The mixture A₄B₂C in a three-dimensional trap, with Gaussian forces

Four bosons A of mass 4, two bosons B of mass 1 and one particle C of mass 2 move in ℝ³, each with p²/2m + ½mx² (ħ = ω = 1). A pair at distance r has V = 0.5 exp(−r²/4) for AA, V = −exp(−r²/4) for AB, V = 2 exp(−r²/4) for AC, V = −0.5 exp(−r²/4) for BB and V = exp(−r²/4) for BC. E is the ground-state energy.

Bounds, including those on the pairs' levels, are rounded outwards (lower ones down, upper ones up). The gap and percentages come from the printed numbers.

The total mass is 16 + 2 + 2 = 20. Post's identity makes H − 3/2 a sum of pair terms ½wp² + ½kr² + V, with k = mm′/20 and w = (m + m′)²/(20mm′). Bazley's projection certifies their levels.
pair | number | k | w | √(wk) | first order | level ≥
AA | 6 | 4/5 | 1/5 | 0.4000 | 0.6000 + 0.4190 | 1.0145
AB | 8 | 1/5 | 5/16 | 0.2500 | 0.3750 − 0.6650 | −0.3486
AC | 4 | 2/5 | 9/40 | 0.3000 | 0.4500 + 1.5455 | 1.7265
BB | 1 | 1/20 | 1/5 | 0.1000 | 0.1500 − 0.2722 | −0.1710
BC | 2 | 1/10 | 9/40 | 0.1500 | 0.2250 + 0.6202 | 0.6501
So E ≥ 1.5 + 6 × 1.0145 − 8 × 0.3486 + 4 × 1.7265 − 0.1710 + 2 × 0.6501 = 12.8334.

The internal kinetic energy of A₄ and B₂ can be reshared, since any normalized mix of pᵢ − P/N, pⱼ − P′/N′ and two species' relative momentum is conjugate to r, with P and P′ their total momenta. A share s from N bosons of total mass M gives like pairs w = 4s/M, and n unlike pairs √w = Σ√(s(N − 1)²/Mn) + √((M + M′)²/20MM′n). A gives 0.697 (was 4/5) to AA, 0.283 (was 1/10) to AB and 0.02 (was 1/10) to AC; B gives 0.843 (was 4/5) to AB, 0.144 (was 1/10) to BB and 0.013 (was 1/10) to BC (0.63 s to optimize).
pair | w, rounded down | √(wk) | first order | level ≥
AA | 0.697 × 1/4 ≥ 0.17425 | 0.37336 | 0.5600 + 0.4237 | 0.9794
AB | [√(0.283 × 9/128) + √(0.843 × 1/16) + √(81/1280)]² ≥ 0.38707 | 0.278234 | 0.4174 − 0.6391 | −0.2810
AC | [√(0.02 × 9/64) + √(81/640)]² ≥ 0.16710 | 0.2585 | 0.3878 + 1.5975 | 1.6996
BB | 0.144 × 2 ≥ 0.28800 | 0.1200 | 0.1800 − 0.2471 | −0.1140
BC | [√(0.013 × 1/4) + √(1/10)]² ≥ 0.13930 | 0.1180 | 0.1770 + 0.6785 | 0.6236
Now E ≥ 1.5 + 6 × 0.9794 − 8 × 0.2810 + 4 × 1.6996 − 0.1140 + 2 × 0.6236 = 13.0600.

From above take exp(−½Σar²), with a = 0.74 for AA, 0.33 for AB, 0.13 for AC, 0.099 for BB and 0.0011 for BC. A pair has ⟨r²⟩ = (3/2)R and ⟨exp(−r²/4)⟩ = (1 + R/4)^(−3/2), where R is its resistance in a network of conductances a. Modes within A have stiffness 4 × 0.74 + 2 × 0.33 + 1 × 0.13 = 3.75 and within B have stiffness 4 × 0.33 + 2 × 0.099 + 1 × 0.0011 = 1.5191. Energies are rounded up.
pair | R | (3/4)a(1/m + 1/m′) | (3/4)kR | ⟨V⟩ | all such pairs
AA | 2/3.75 ≈ 0.5333 | 0.2775 | 0.3200 | 0.4145 | 6.0720
AB | (3/4)/3.75 + (1/2)/1.5191 + 1/2.642 ≈ 0.9076 | 0.3094 | 0.1362 | −0.7358 | −2.3216
AC | (3/4)/3.75 + 1/0.5222 ≈ 2.11498 | 0.0732 | 0.6345 | 1.0582 | 7.0636
BB | 2/1.5191 ≈ 1.317 | 0.1485 | 0.0494 | −0.3262 | −0.1283
BC | (1/2)/1.5191 + 1/0.43663 ≈ 2.619 | 0.0013 | 0.1965 | 0.4698 | 1.3352
With the centre of mass, E ≤ 13.5209.

So 13.0600 ≤ E ≤ 13.5209. The gap 0.4609 is 3.3% of the trial state's Σ|⟨V⟩| = 13.9, and resharing closed 33% of Post's. Gaussians of the unrounded widths overshoot the reshared levels by totals of 0.0008 for AA, 0.0100 for AB, 0.2094 for AC, 0.0013 for BB and 0.1652 for BC, leaving 0.0742 for the trial state's extra kinetic energy and rounding. Repulsion wins, as E is above the free 10.5.

Changing only AB gives:
V for AB | A's share to AB | Post | reshared | upper
exp(−r²/4) | 0.036 | 23.107 | 23.320 | 23.780
−0.5 exp(−r²/4) | 0.211 | 15.827 | 15.975 | 16.399
−2 exp(−r²/4) | 0.406 | 6.485 | 6.936 | 7.448